Which occupied and virtual blocks of T1 and T2 matter: 6 electrons in 6 orbitals of BeF⁻ at 1.42 Å

BeF⁻, with its nuclei 1.42 Å apart along z. We keep 6 electrons in 6 localized RHF/cc-pVDZ orbitals, and freeze the other 8. Filled in the mean field: 1 = px(F), 2 = py(F), 3 = s(Be). Empty: 4 = px(Be), 5 = py(Be), 6 = σ*(Be–F).

H = Σ h_pq E_pq + ½ Σ (pq|rs)(E_pq E_rs − δ_qr E_ps), where E_pq = a_p†a_q + b_p†b_q, and a and b annihilate up and down electrons. Our bounds are for this finite model, defined by these rounded integrals, with h_pq = h_qp, (pq|rs) = (qp|rs) = (rs|pq) and all others zero. All energies are in millihartree.
h11 = −3142, h22 = −3142, h33 = −1249, h44 = −1414, h55 = −1414, h66 = −1556, h14 = 333, h25 = 333, h36 = −154
(11|11) = 834, (11|22) = 753, (11|33) = 227, (11|44) = 329, (11|55) = 316, (11|66) = 426, (22|22) = 834, (22|33) = 227, (22|44) = 316, (22|55) = 329, (22|66) = 426, (33|33) = 325, (33|44) = 312, (33|55) = 312, (33|66) = 280, (44|44) = 365, (44|55) = 328, (44|66) = 324, (55|55) = 365, (55|66) = 324, (66|66) = 360
(12|12) = 40, (13|13) = 2, (14|14) = 41, (15|15) = 4, (16|16) = 21, (23|23) = 2, (24|24) = 4, (25|25) = 41, (26|26) = 21, (34|34) = 59, (35|35) = 59, (36|36) = 34, (45|45) = 18, (46|46) = 25, (56|56) = 25
(11|14) = −133, (11|25) = −115, (11|36) = 48, (22|14) = −115, (22|25) = −133, (22|36) = 48, (33|14) = 15, (33|25) = 15, (33|36) = −31, (44|14) = 7, (44|25) = 2, (44|36) = 4, (55|14) = 2, (55|25) = 7, (55|36) = 4, (66|14) = −22, (66|25) = −22, (66|36) = 15
(12|15) = −9, (12|24) = −9, (12|45) = 6, (13|16) = 4, (13|34) = 10, (13|46) = 6, (14|25) = 34, (14|36) = −5, (15|24) = 4, (15|45) = 3, (16|34) = 10, (16|46) = 6, (23|26) = 4, (23|35) = 10, (23|56) = 6, (24|45) = 3, (25|36) = −5, (26|35) = 10, (26|56) = 6, (34|46) = 18, (35|56) = 18

We want the energy E of the lowest singlet to within 0.15, using only some blocks of the three-index conditions. A block takes each factor from one class of the mean field's orbitals: occupied (o), {1,2,3}; virtual (v), {4,5,6}. The variational 2-RDM (two-electron reduced density matrix) lower bound, or bootstrap, is a semidefinite program. Its unknowns are the one- and two-body moments (expectation values), and it minimizes ⟨H⟩ under conditions that the true state meets. The moments that it finds, the minimizer, need not be those of any state. They can be taken real, and averaged over spin rotations and the changes of orbitals' signs that leave H unchanged. We start with the sum rules ⟨N⟩ = 6, ⟨E_pq N⟩ = 6⟨E_pq⟩ and ⟨S²⟩ = 0, and with ⟨O†O⟩ ≥ 0 for every O that removes two electrons (the P condition), adds two (Q) or moves one (G). At each step we try further conditions, shortlist them, and from that list keep the cheapest that meets the target, or else the cheapest that gains at least two thirds as much as the best. A new block can be a matrix of its own, or share one with other blocks, which adds the entries between them. If it joins the last matrix that we kept, we count only the rise in cost.

For orbital 1, say, α1 = a1†a1, β1 = b1†b1, α1′ = 1 − α1, n1 = E11, and m1 = 2 − n1. A configuration lists the number of electrons in each orbital. The upper bound comes from a trial state, here the lowest singlet eigenvector, at −8357.764. Its main configurations, with their weights rounded down, are 222000 95.5%, 220200 1.7%, 220020 1.7%, 112110 0.22%, 220002 0.09%, 121101 0.08%. Numbers are computed in floating point unless they are called proved. Proved bounds are rounded outwards. Unproved energies and gains can be off by 1 in their last digit, as we round them so that they add up. Working uses the printed numbers, an expectation value given without working uses the unrounded moments, and a 0 may be a small number rounded.

Step 1. P, Q and G give −8359.960, which leaves a gap of 2.196. We show a few of the moments, rounded, in units of 10⁻⁴. We mostly pick ones that differ a lot from the trial state's, or that a test below depends on.
moment | meaning | trial state | minimizer
m1m3 | holes in px(F) times holes in s(Be) | 13 | 102
m1n6 | holes in px(F) times electrons in σ*(Be–F) | 17 | 96
m2m3 | holes in py(F) times holes in s(Be) | 13 | 102
m2n5 | holes in py(F) times electrons in py(Be) | 76 | 124
m2n6 | holes in py(F) times electrons in σ*(Be–F) | 17 | 96
E63 | an electron from s(Be) to σ*(Be–F) | 403 | 388
E41E52 | electrons from px(F) to px(Be) and from py(F) to py(Be) | −924 | −1239
Against the trial state, the minimizer changes the terms of H that move no electrons by +3.56. Among the others, it saves most on moving two electrons from px(F) and py(F) to px(Be) and py(Be) (−2.05), then an electron from s(Be) to σ*(Be–F) (−0.73).
With K = n4 + n5 + n6 electrons excited, ⟨K(K − 1)⟩/⟨K⟩ would be 1 for double excitations alone. It is 1.00 in the trial state and 1.37 in the minimizer, whose excitations come in larger bunches.

To find the numbered tests, we scan thousands of simple three-index inequalities at the minimizer, and pick a few that it breaks, favouring short ones with a large estimated gain.

Erdahl's T2 condition is ⟨O†O + OO†⟩ ≥ 0 for any sum O of products of a creator followed by two annihilators. The three-body terms cancel.
(1) This tests the amplitude for moving a pair from s(Be) to py(Be) with the T2 operators u = b3†a2a5 and v = b5†a2a3, writing (u,v) for ⟨u†v + vu†⟩.
(u,u) = ⟨α2β3′α5 + α2′β3α5′⟩ = ⟨α2′ − α2′β3′ − α2′α5 + β3′α5⟩ = 46 − 27 − 41 + 191 = 169
(v,v) = ⟨α2α3β5′ + α2′α3′β5⟩ = ⟨1 − α2′ − α3′ − β5 + α2′α3′ + α2′β5 + α3′β5⟩ = 10000 − 46 − 383 − 214 + 24 + 20 + 191 = 9592
(u,v) = ⟨−a5†b5†b3a3⟩ = 1321
For O = 7u − v, (O,O) = 49(169) + 9592 − 14(1321) = −621, which is impossible. The trial state gives 124.

T1 is like T2, but for products of three annihilators.
(2) This tests the amplitude for moving two electrons from px(F) and py(F) to px(Be) and py(Be) with the T1 operators u = a1a2a6, v = a3a4a5 and w = a4a5a6.
(u,u) = ⟨α1α2α6 + α1′α2′α6′⟩ = ⟨α6 + α1′α2′ − α1′α6 − α2′α6⟩ = 46 + 10 − 26 − 26 = 4
(v,v) = ⟨α3α4α5 + α3′α4′α5′⟩ = ⟨α3′ − α3′α4 − α3′α5 + α4α5⟩ = 383 − 194 − 194 + 11 = 6
(w,w) = ⟨α4α5α6 + α4′α5′α6′⟩ = ⟨1 − α4 − α5 − α6 + α4α5 + α4α6 + α5α6⟩ = 10000 − 214 − 214 − 46 + 11 + 23 + 23 = 9583
(u,v) = 0
(u,w) = ⟨a4†a5†a2a1⟩ = −289
(v,w) = ⟨−a6†a3 + a6†a3α4 + a6†a3α5⟩ = −194 + 9 + 9 = −176
For O = 20u + 12v + w, (O,O) = 400(4) + 144(6) + 9583 + 480(0) + 40(−289) + 24(−176) = −3737, which is impossible. The trial state gives 6969.

A condition's cost is its number of Lagrange multipliers: one for an equation or inequality, and r(r + 1)/2 for each spin block with r rows, which makes 2034 for P, Q and G. Its least eigenvalue is that of its matrix at the current minimizer, in the moments' units, with a row for each distinct product of operators. Its gain is the rise in the bound when we add it and solve again.
condition | cost | least eigenvalue | gain
T1 on ooo | 37 | 9582 | 0.000
T1 on oov | 423 | −2.2 | 0.016
T1 on ovv | 423 | −5.7 | 0.116
T1 on vvv | 37 | 9562 | 0.000
T2 on o†oo | 423 | 14 | 0.000
T2 on o†ov | 1863 | −0.36 | 0.001
T2 on o†vv | 423 | 9566 | 0.000
T2 on v†oo | 423 | 9578 | 0.000
T2 on v†ov | 1863 | −10 | 0.180
T2 on v†vv | 423 | −4.2 | 0.009
We keep T2 on v†ov, and the gap falls to 2.016.

Step 2. The unit is now 10⁻⁵.
moment | meaning | trial state | minimizer
m1m3 | holes in px(F) times holes in s(Be) | 134 | 945
m1n6 | holes in px(F) times electrons in σ*(Be–F) | 165 | 825
m2m3 | holes in py(F) times holes in s(Be) | 134 | 945
E63m3 | an electron from s(Be) to σ*(Be–F), times holes in s(Be) | −153 | −462
E41E52 | electrons from px(F) to px(Be) and from py(F) to py(Be) | −9242 | −12225
⟨K(K − 1)⟩/⟨K⟩ is 1.32, against 1.00 in the trial state.

(3) This tests the amplitude for moving an electron from s(Be) to σ*(Be–F) with the T2 operators u = b3†a2a3, v = b3†a2a6 and w = b6†a5a6.
(u,u) = ⟨α2α3β3′ + α2′α3′β3⟩ = ⟨β3′ + α2′α3′ − α2′β3′ − α3′β3′⟩ = 3839 + 212 − 261 − 3576 = 214
(v,v) = ⟨α2β3′α6 + α2′β3α6′⟩ = ⟨α2′ − α2′β3′ − α2′α6 + β3′α6⟩ = 452 − 261 − 224 + 304 = 271
(w,w) = ⟨α5α6β6′ + α5′α6′β6⟩ = ⟨β6 + α5α6 − α5β6 − α6β6⟩ = 433 + 192 − 188 − 304 = 133
(u,v) = ⟨−a6†a3α2′ + a6†a3β3′⟩ = −102 + (−231) = −333
(u,w) = 0
(v,w) = ⟨−a2†b6†b3a5⟩ = 108
For O = 2u + 2v − w, (O,O) = 4(214) + 4(271) + 133 + 8(−333) − 4(0) − 4(108) = −1023, which is impossible. The trial state gives 628.

(4) This tests the amplitude for moving an electron from s(Be) to σ*(Be–F) with the T1 operators u = a1a4b6, v = a1b1a6 and w = a1a3b4.
(u,u) = ⟨α1α4β6 + α1′α4′β6′⟩ = ⟨α1′ − α1′α4 − α1′β6 + α4β6⟩ = 452 − 417 − 188 + 188 = 35
(v,v) = ⟨α1β1α6 + α1′β1′α6′⟩ = ⟨α6 + α1′β1′ − α1′α6 − β1′α6⟩ = 433 + 170 − 224 − 188 = 191
(w,w) = ⟨α1α3β4 + α1′α3′β4′⟩ = ⟨β4 + α1′α3′ − α1′β4 − α3′β4⟩ = 2155 + 212 − 220 − 1897 = 250
(u,v) = ⟨−a4†b6†b1a6⟩ = 45
(u,w) = ⟨a4†b6†b4a3⟩ = −99
(v,w) = ⟨−a6†b1†b4a3⟩ = 108
For O = 2u − v + w, (O,O) = 4(35) + 191 + 250 − 4(45) + 4(−99) − 2(108) = −211, which is impossible. The trial state gives 166.

From here on we list a block on its own only if its least eigenvalue is negative, and among the six lowest for single blocks. We try only a few shared matrices: up to five that add a block to the last matrix that we kept and, from step 3, up to two that pair new blocks of the other type, T1 or T2. Where there are more to choose from, we compare their least eigenvalues, and favour low ones. We solve with 14 conditions, and list 6.
condition | cost | least eigenvalue | gain
T1 on ovv | 423 | −6.0 | 0.002
T2 on v†ov and o†oo in one matrix | 2124 | −32 | 0.087
T2 on v†ov and o†ov in one matrix | 5508 | −125 | 0.587
T2 on v†ov and o†vv in one matrix | 2124 | −129 | 0.487
T2 on v†ov and v†oo in one matrix | 2124 | −54 | 0.136
T2 on v†ov and v†vv in one matrix | 2124 | −67 | 0.133
The last addition has cut the gain of T1 on ovv from 0.116 to 0.002. We keep T2 on v†ov and o†vv in one matrix, and the gap falls to 1.529.

Step 3.
moment | meaning | trial state | minimizer
n6 | electrons in σ*(Be–F) | 524 | 873
m1m3 | holes in px(F) times holes in s(Be) | 134 | 702
m3n4 | holes in s(Be) times electrons in px(Be) | 7158 | 7723
E63m3 | an electron from s(Be) to σ*(Be–F), times holes in s(Be) | −153 | −387
E41E52 | electrons from px(F) to px(Be) and from py(F) to py(Be) | −9242 | −10915
⟨K(K − 1)⟩/⟨K⟩ is 1.21, against 1.00 in the trial state.

(5) This tests the amplitude for moving an electron from s(Be) to σ*(Be–F) with the T2 operators u = b2†a2a5, v = b3†a2a3 and w = b3†a2a6.
(u,u) = ⟨α2β2′α5 + α2′β2α5′⟩ = ⟨α2′ − α2′β2′ − α2′α5 + β2′α5⟩ = 411 − 152 − 380 + 193 = 72
(v,v) = ⟨α2α3β3′ + α2′α3′β3⟩ = ⟨β3′ + α2′α3′ − α2′β3′ − α3′β3′⟩ = 3931 + 166 − 185 − 3669 = 243
(w,w) = ⟨α2β3′α6 + α2′β3α6′⟩ = ⟨α2′ − α2′β3′ − α2′α6 + β3′α6⟩ = 411 − 185 − 178 + 227 = 275
(u,v) = ⟨−a5†b3†b2a3⟩ = 18
(u,w) = ⟨−a6†b2†b3a5⟩ = 72
(v,w) = ⟨−a6†a3α2′ + a6†a3β3′⟩ = −115 + (−193) = −308
For O = u − v − w, (O,O) = 72 + 243 + 275 − 2(18) − 2(72) + 2(−308) = −206, which is impossible. The trial state gives 177.

(6) This tests the amplitude for moving two electrons from px(F) and px(Be) to py(F) and py(Be) with the T1 operators u = a1a3a4 and v = a2a3a5.
(u,u) = ⟨α1α3α4 + α1′α3′α4′⟩ = ⟨α4 + α1′α3′ − α1′α4 − α3′α4⟩ = 2159 + 166 − 380 − 1955 = −10, which is already impossible
(v,v) = ⟨α2α3α5 + α2′α3′α5′⟩ = ⟨α5 + α2′α3′ − α2′α5 − α3′α5⟩ = 2159 + 166 − 380 − 1955 = −10, which is already impossible
(u,v) = ⟨a2†a5†a4a1⟩ = −5
For O = u + v, (O,O) = −10 + (−10) + 2(−5) = −30, which is impossible. The trial state gives 0.7.

We solve with 14 conditions, and list 8.
condition | cost | least eigenvalue | gain
T1 on oov | 423 | −15 | 0.045
T1 on ovv | 423 | −15 | 0.045
T2 on v†ov, o†vv and o†oo in one matrix | 2934 | −96 | 0.246
T2 on v†ov, o†vv and o†ov in one matrix | 7209 | −139 | 0.924
T2 on v†ov, o†vv and v†oo in one matrix | 2934 | −114 | 0.583
T2 on v†ov, o†vv and v†vv in one matrix | 2934 | −45 | 0.158
T1 on oov and vvv in one matrix | 685 | −155 | 0.176
T1 on oov and ovv in one matrix | 1656 | −79 | 0.236
The last addition has raised the gain of T1 on ovv from 0.002 to 0.045. We keep T2 on v†ov, o†vv and o†ov in one matrix, and the gap falls to 0.605.

Step 4.
moment | meaning | trial state | minimizer
m1m3 | holes in px(F) times holes in s(Be) | 134 | 333
m1n4 | holes in px(F) times electrons in px(Be) | 762 | 914
m2m3 | holes in py(F) times holes in s(Be) | 134 | 333
m3n4 | holes in s(Be) times electrons in px(Be) | 7158 | 7481
E63 | an electron from s(Be) to σ*(Be–F) | 4031 | 4037
Against the trial state, the minimizer changes the terms of H that move no electrons by +1.42. Among the others, it saves most on moving an electron from s(Be) to σ*(Be–F) (−0.33), then two electrons from px(F) and py(F) to px(Be) and py(Be) (−0.33), then an electron from px(F) to px(Be) (−0.20).

(7) This tests a diagonal element of T1 on px(F), s(Be) and px(Be), with u = a1a3a4.
(u,u) = ⟨α1α3α4 + α1′α3′α4′⟩ = ⟨α4 + α1′α3′ − α1′α4 − α3′α4⟩ = 2117 + 86 − 314 − 1897 = −8, which is impossible. The trial state gives 1.3.

We solve with 12 conditions, and list 7.
condition | cost | least eigenvalue | gain
T1 on oov | 423 | −14 | 0.043
T1 on ovv | 423 | −14 | 0.043
T2 on v†ov, o†vv, o†ov and o†oo in one matrix | 4635 | −43 | 0.236
T2 on v†ov, o†vv, o†ov and v†oo in one matrix | 4635 | −28 | 0.173
T2 on v†ov, o†vv, o†ov and v†vv in one matrix | 4635 | −17 | 0.140
T1 on ooo and ovv in one matrix | 685 | −22 | 0.061
T1 on oov and vvv in one matrix | 685 | −22 | 0.052
We keep T2 on v†ov, o†vv, o†ov and o†oo in one matrix, and the gap falls to 0.369.

Step 5. The unit is now 10⁻⁴.
moment | meaning | trial state | minimizer
m3 | holes in s(Be) | 749 | 764
n4 | electrons in px(Be) | 409 | 419
n6 | electrons in σ*(Be–F) | 52 | 58
E41 | an electron from px(F) to px(Be) | 312 | 332
E41E52 | electrons from px(F) to px(Be) and from py(F) to py(Be) | −924 | −959

We solve with 10 conditions, and list 6.
condition | cost | least eigenvalue | gain
T1 on oov | 423 | −0.07 | 0.001
T1 on ovv | 423 | −0.07 | 0.001
T2 on v†ov, o†vv, o†ov, o†oo and v†oo in one matrix | 5445 | −2.3 | 0.235
T2 on v†ov, o†vv, o†ov, o†oo and v†vv in one matrix | 5445 | −2.4 | 0.222
T1 on oov and ovv in one matrix | 1656 | −0.07 | 0.001
T1 on ooo and ovv in one matrix | 685 | −0.07 | 0.001
We keep T2 on v†ov, o†vv, o†ov, o†oo and v†oo in one matrix, and the gap falls to 0.134.

T2′ extends T2 by letting each of its two squares add its own single annihilators, on any of the same orbitals, to O.
These five additions cost 21276, and meet the target. For comparison, P, Q and G would leave 0.535 with all of T1 at a cost of 2695, or 0.089 with all of T2′ at a cost of 30201.

For the conditions that we kept, the Lagrange multipliers write H as a constant plus terms with nonnegative expectation values (a sum-of-squares certificate, too long to print). Rounding them and the trial state, checking in exact arithmetic and rounding the result outwards proves −8357.899 ≤ E ≤ −8357.763.
Evaluating the certificate in the trial state shows where the remaining gap is, rounded so as to add up: 0.002 in P, 0.014 in Q, 0.019 in G and 0.099 in T2 on v†ov, o†vv, o†ov, o†oo and v†oo in one matrix.